He⁺ in a hard sphere with a square-planar field

In atomic units and without spin, H = ½p² − 2/r + 0.5(x⁴ − 6x²y² + y⁴) in the continuum ball r < 2, with ψ = 0 at its wall. Enclose E, the lowest level with L_z ≡ 1 mod 4 and even parity in z. Levels are counted within that sector.

Bounds are rounded outwards (lower ones and floors down, upper ones up). Gaps come from the printed numbers.

Split off U = 0.5(x⁴ − 6x²y² + y⁴), which is at least −8 in the ball. The rest separates, and local energies bound its first levels:
level | orbital (m) | at least | with U = −8
1 | 2p (1) | 0.574 | −7.426
2 | 4f (−3) | 4.572 | −3.428
3 | 4f (1) | 4.572 | −3.428
4 | 3p (1) | 5.046 | −2.954
5 | 6h (−3) | 9.547 | 1.547
6 | 6h (1) | 9.547 | 1.547
7 | 6h (5) | 9.547 | 1.547
8 | 5f (−3) | 11.689 | 3.689
9 | 5f (1) | 11.689 | 3.689
10 | 4p (1) | 12.135 | 4.135
11 | 8k (−7) | 15.665 | 7.665

Try f = r(2 − r)Y(1, 1), where Y(ℓ, m) are normalized spherical harmonics with Condon–Shortley signs.
  (x⁴ − 6x²y² + y⁴)Y(1, 1) = r⁴[−(8√210/315)Y(3, −3) + (4√462/231)Y(5, 5) + (4√2310/3465)Y(5, −3)], and ⟨r⁴⟩ = 112/33.
With ⟨½p²⟩ = 21/8 and ⟨1/r⟩ = 7/8, E ≤ 2.625 − 1.75 ≤ 0.875, and the variance is 4.098. Temple's bound E ≥ ⟨H⟩ − variance/(ρ − ⟨H⟩) needs a floor ρ under level 2 but above ⟨H⟩, and −3.428 is too low.

To raise it, replace U by sU − 8(1 − s), so that every level rises with s. A floor ρ for one level then stays valid at larger s. There, each negative root of (H − ρ)v = μ(H − ρ)²v in a basis gives a floor ρ + 1/μ for one of the levels below (Lehmann). With 168 polynomials, and each s chosen beforehand from their Ritz values:
s | floor used | new floors, from level 1 | seconds, given the matrices
0.4 | 7.665 for level 11 | −4.245, −0.445, −0.141, 0.321, 4.512, 4.733, 4.946, 6.693, 6.960, 7.443 | 0.01
0.45 | 7.443 for level 10 | −3.850, −0.079, 0.262, 0.737, 4.881, 5.130, 5.368, 7.062, 7.363 | 0.008
0.6 | 7.062 for level 8 | −2.669, 1.009, 1.469, 1.989, 5.982, 6.316, 6.632 | 0.008
1 | 5.982 for level 5 | 0.451, 3.868, 4.661, 5.322 | 0.008
With ρ = 3.868 as the floor for level 2, the single function f gives about 0.8750 − 4.098/2.993, so E ≥ −0.5. Four orthogonal functions, each normalized, do better:
function | row of H | row of H² | coefficient
r(2 − r)Y(1, 1) | 0.875, 1.259, −0.782, 0.826 | 4.864, 16.496, −7.119, 12.387 | 30
r(2 − r)(r − 5/4)Y(1, 1) | 1.259, 5.925, −0.779, 0.960 | 16.496, 74.311, −14.726, 24.948 | −6
r³(2 − r)Y(3, −3) | −0.782, −0.779, 5.500, 0 | −7.119, −14.726, 58.793, −2.403 | 1
r⁵(2 − r)Y(5, 5) | 0.826, 0.960, 0, 11.875 | 12.387, 24.948, −2.403, 256.088 | −1
That mixture has ⟨H⟩ ≈ 489.323/938 ≈ 0.522, ⟨H²⟩ ≈ 739.651/938 ≈ 0.789 and variance 0.517, so 0.36 ≤ E ≤ 0.53.

Lehmann's lower bound is Temple's for the best mixture. Here it and Ritz's upper bound use polynomials in r, x, y and z that vanish at the wall, and Δ ≈ 3.42 is the distance to level 2.
degree | functions | Lehmann from 3.868 | Ritz | gap/Δ | seconds, given the matrices
2 | 1 | −0.5 | 0.9 | 0.41 | 0.003
3 | 2 | 0.33 | 0.58 | 0.073 | 0.003
4 | 5 | 0.39 | 0.51 | 0.035 | 0.003
5 | 8 | 0.421 | 0.498 | 0.023 | 0.003
6 | 14 | 0.430 | 0.462 | 0.0094 | 0.003
8 | 30 | 0.4497 | 0.4520 | 6.7e-4 | 0.003
10 | 55 | 0.45068 | 0.45125 | 1.7e-4 | 0.005
12 | 91 | 0.451097 | 0.451126 | 8.5e-6 | 0.006
15 | 168 | 0.4511190 | 0.4511204 | 4.1e-7 | 0.02
The first floor, −3.428, is below E itself.

The best function has ⟨x⁴ − 6x²y² + y⁴⟩ ≈ −0.526 (f has 0), and its largest weights are 0.9745 on Y(1, 1), 0.0198 on Y(3, −3), 0.0047 on Y(5, 5), 6.3e-4 on Y(3, 1) and 1.5e-4 on Y(5, −3) (uncertified).

Scaling the applied field:
factor | steps in s | level 2's floor before | after | lower | upper
0.1 | 1 | 3.772 | 4.529 | 0.57295 | 0.57296
0.3 | 1 | 2.172 | 4.420 | 0.56371 | 0.56372
0.7 | 2 | −1.028 | 4.129 | 0.51592 | 0.51593
1 | 4 | −3.428 | 3.868 | 0.45111 | 0.45113
1.3 | 5 | −5.828 | 2.669 | 0.35607 | 0.35609